Sobolev-type inequalities for a cubic potential in three dimensions

A particle in three dimensions has H = −∇² + V with V = r³/4 + r² + r (ħ²/2m = 1). E₀ is its lowest energy with angular momentum ℓ = 1. Bound E₀ from below by integrals over the classically allowed region.

Bounds are rounded outwards (lower ones down, upper ones up), and integrals are rounded up. Gaps and percentages come from the rounded numbers as printed.

Writing ψ = rYf(r), with Y a spherical harmonic, makes f a radial function in 5 dimensions, with ∇²f = f″ + 4f′/r and weight r⁴.

On the line, a well −v binds with energy at most κ², where κ^(2p − 1) = Cₚ∫vᵖ, C₁ = 1/2, C₂ = 3/16 and C₃ = 5/36 (Keller's sharp form of Sobolev's inequality). In the variable ln r, H ≥ μ says that the well r²(μ − V) binds with κ ≤ 3/2. V increases, so for μ = V(R) it is enough that Cₚ∫r^(2p − 1)(μ − V)ᵖ dr over (0, R) is at most (3/2)^(2p − 1).

With r = Rs, μ − V = a(1 − s³) + b(1 − s²) + k(1 − s), where a = R³/4, b = R² and k = R. Let Iₚ = ∫r^(2p − 1)(μ − V)ᵖ over (0, R).

I₁ = R²(3a/10 + b/4 + k/6) = 3R⁵/40 + R⁴/4 + R³/6. At R = 1.55, with each term rounded up, that is at most 0.671 + 1.444 + 0.621 = 2.736, within the allowed 3, so E₀ ≥ (1/4)·1.55³ + 1.55² + 1.55 > 4.883.

I₂ = R⁴(9a²/140 + 13ab/126 + 9ak/140 + b²/24 + 11bk/210 + k²/60) = 9R¹⁰/2240 + 13R⁹/504 + 97R⁸/1680 + 11R⁷/210 + R⁶/60. At R = 1.81, with each term rounded up, that is at most 1.52 + 5.38 + 6.66 + 3.34 + 0.59 = 17.49, within the allowed 18, so E₀ ≥ (1/4)·1.81³ + 1.81² + 1.81 > 6.568.

I₃ = R⁶(a³/60 + 73a²b/1848 + 131a²k/5460 + 269ab²/8580 + 59abk/1540 + 109ak²/9240 + b³/120 + 71b²k/4620 + bk²/105 + k³/504) = R¹⁵/3840 + 73R¹⁴/29568 + 2991R¹³/320320 + 331R¹²/18480 + 677R¹¹/36960 + R¹⁰/105 + R⁹/504. At R = 1.77, with each term rounded up, that is at most 1.37 + 7.32 + 15.63 + 16.94 + 9.79 + 2.88 + 0.34 = 54.27, within the allowed 2187/40, so E₀ ≥ (1/4)·1.77³ + 1.77² + 1.77 > 6.289.

Upper bound. The mean energy of any trial state is at least E₀. The state f = e^(−a²r²/2) has ⟨rⁿ⁺²⟩/⟨rⁿ⟩ = (n + 5)/(2a²) and ⟨r⟩ = 8/(3√π·a), and kinetic energy 5a²/2. So ⟨H⟩ = 5a²/2 + 2/(√π·a³) + 5/(2a²) + 8/(3√π·a), which has a minimum near a = 1.18, and a = 6/5 gives E₀ ≤ 18/5 + 125/(108√π) + 125/72 + 20/(9√π) < 7.243.

So 6.568 ≤ E₀ ≤ 7.243, a gap of 9.3% of the height above the bottom of the well. Numerically (uncertified) E₀ ≈ 7.2380. On the same scale the lower bounds 4.883, 6.568 and 6.289 miss it by 33%, 9.3% and 13%, and the upper by 0.069%.